Deep tunnelling of CD₃ in N-ethylformamide

The CD₃ group of N-ethylformamide (SMILES CCNC=O), with the dihedrals C–C–N–C near 110° and O–C–N–C near 0°, turns about its C–C bond. In cm⁻¹, on 2π-periodic functions,

H = −2.91 d²/dφ² + V, V = 1241(1 − cos 3φ)/2 + 10(1 − cos 6φ)/2.

V was fitted to MP2/def2-TZVP energies along a relaxed scan, and F = 2.91 comes from the reduced moment of inertia; the rounded numbers define H.

The ground state, of energy E₀, has period 2π/3. The lowest level whose state gains a phase exp(2πi/3) over that angle lies higher by δ. Bound δ without subtracting two energies. All claims are about this model, not about experiment.

Bounds on E₀, δ and the integrals M and R are rounded outwards (lower ones down, upper ones up), but the tabulated q± and ψ± to the nearest. Ratios, percentages and bounds on δ come from the printed numbers.

Put θ = 3φ, let ψ be the ground state, and write M = ∫ψ² dθ and R = ∫ψ⁻² dθ over one period. Write the other state as fψ, with f(θ + 2π) = exp(2πi/3)f(θ). Then δ = min 26.19∫ψ²|f′|²/∫ψ²|f|². Over any period f changes by √3|f|, so by Cauchy–Schwarz 3|f|² ≤ R∫ψ²|f′|², and δ ≥ 78.57/(MR). Since 4·10 < 1241, V rises all the way from θ = 0 to π, and ψ falls. Now try f = 1 + (exp(2πi/3) − 1)t, with t(θ) = R⁻¹∫₀^θ ψ⁻². It has |f|² = 1 − 3t(1 − t), and ψ²t ≤ θ/R up to π, so ∫ψ²|f|² ≥ M − 3π²/R and δ ≤ 78.57/(MR − 3π²).

A rough E₀ is enough. With c = cos θ, exp(3.37c) has local energy 333.0628 − 532.2397c + 287.4372c² ≥ 86.6, which is Barta's lower bound. The state cos^12(θ/2) has ⟨c⟩ = 12/13 and energy 26.19·12²/92 + 1241/26 + 10·25/(13·14) ≈ 40.99 + 47.73 + 1.37. So 86.6 ≤ E₀ ≤ 90.1.

Start at the barrier top with ψ = 1, ψ′ = 0, and follow ψ″ = qψ, q = (V − E₀)/26.19, into the well. By Sturm's comparison a larger q makes ψ larger. On 8 steps of 22.5°, use q₊ = (max V − 86.6)/26.19 or q₋ = (min V − 90.1)/26.19, with values of ψ± at each step's end:

θ | V | q₋ | q₊ | ψ₋ | ψ₊
180° to 157.5° | 1241.0 to 1195.2 | 42.20 | 44.08 | 6.45 | 6.82
157.5° to 135° | 1195.2 to 1064.3 | 37.20 | 42.33 | 72.6 | 88.2
135° to 112.5° | 1064.3 to 866.5 | 29.64 | 37.33 | 652 | 1000
112.5° to 90° | 866.5 to 630.5 | 20.63 | 29.78 | 4260 | 9050
90° to 67.5° | 630.5 to 391.6 | 11.51 | 20.77 | 18700 | 59400
67.5° to 45° | 391.6 to 186.7 | 3.690 | 11.64 | 52300 | 263000
45° to 22.5° | 186.7 to 48.7 | −1.581 | 3.824 | 89100 | 741000
22.5° to 0° | 48.7 to 0.0 | −3.440 | −1.447 | held | 1280000

The first entries are cosh(6.496π/8) and cosh(6.639π/8). ψ₋ is held constant from the step on which it would turn down, since the true ψ keeps rising. Integrating exactly, M ≤ 2∫ψ₊² ≤ 1.07×10¹² and R ≤ 2∫ψ₋⁻² ≤ 0.3081, which already proves δ ≥ 2.38×10⁻¹⁰ cm⁻¹. The table refines the steps, and its starred rows use 89.765 ≤ E₀ ≤ 89.768, from 13 plane waves and a Schur complement.

steps | M | R | δ | upper/lower | time
8 | [1.14×10¹⁰, 1.07×10¹²] | [0.3012, 0.3081] | [2.38×10⁻¹⁰, 2.29×10⁻⁸] | 96 | 1 ms
20 | [4.87×10¹⁰, 3.11×10¹¹] | [0.3014, 0.3032] | [8.33×10⁻¹⁰, 5.36×10⁻⁹] | 6.4 | 2 ms
100 | [1.00×10¹¹, 1.56×10¹¹] | [0.30161, 0.30227] | [1.66×10⁻⁹, 2.61×10⁻⁹] | 1.57 | 8 ms
500 | [1.15×10¹¹, 1.36×10¹¹] | [0.30167, 0.30218] | [1.91×10⁻⁹, 2.27×10⁻⁹] | 1.19 | 40 ms
2500 | [1.18×10¹¹, 1.32×10¹¹] | [0.30169, 0.30216] | [1.96×10⁻⁹, 2.21×10⁻⁹] | 1.13 | 200 ms
2500* | [1.195×10¹¹, 1.213×10¹¹] | [0.3021071, 0.3021152] | [2.143×10⁻⁹, 2.177×10⁻⁹] | 1.016 | 200 ms
20000* | [1.2033×10¹¹, 1.2056×10¹¹] | [0.3021104, 0.3021118] | [2.1571×10⁻⁹, 2.1614×10⁻⁹] | 1.0020 | 1.4 s

At 2500 steps the rough E₀ accounts for 87% of ln(upper/lower). In the end E₀ is known to 0.003 cm⁻¹ and δ to 4.3×10⁻¹², or 0.20% of itself; subtraction would need both levels to 14 digits (uncertified, it gives 2.1593×10⁻⁹). Half a tunnelling period of the CD₃ group in N-ethylformamide is about 0.0077 s. Mathieu's deep-well formula 157.14·√(2/π)·s^(3/4)·exp(−4√s), with s = 1241/26.19 ≈ 47.3845 and the term 10(1 − cos 6φ)/2 ignored, gives 2.49×10⁻⁹, or 1.15 times the lower bound.

Gaps and ratios use the printed bounds unless stated. Intermediate decimals and uncertified values are each rounded from full precision. The final bounds are the row with 20000 steps, and the worked staircase is the first row.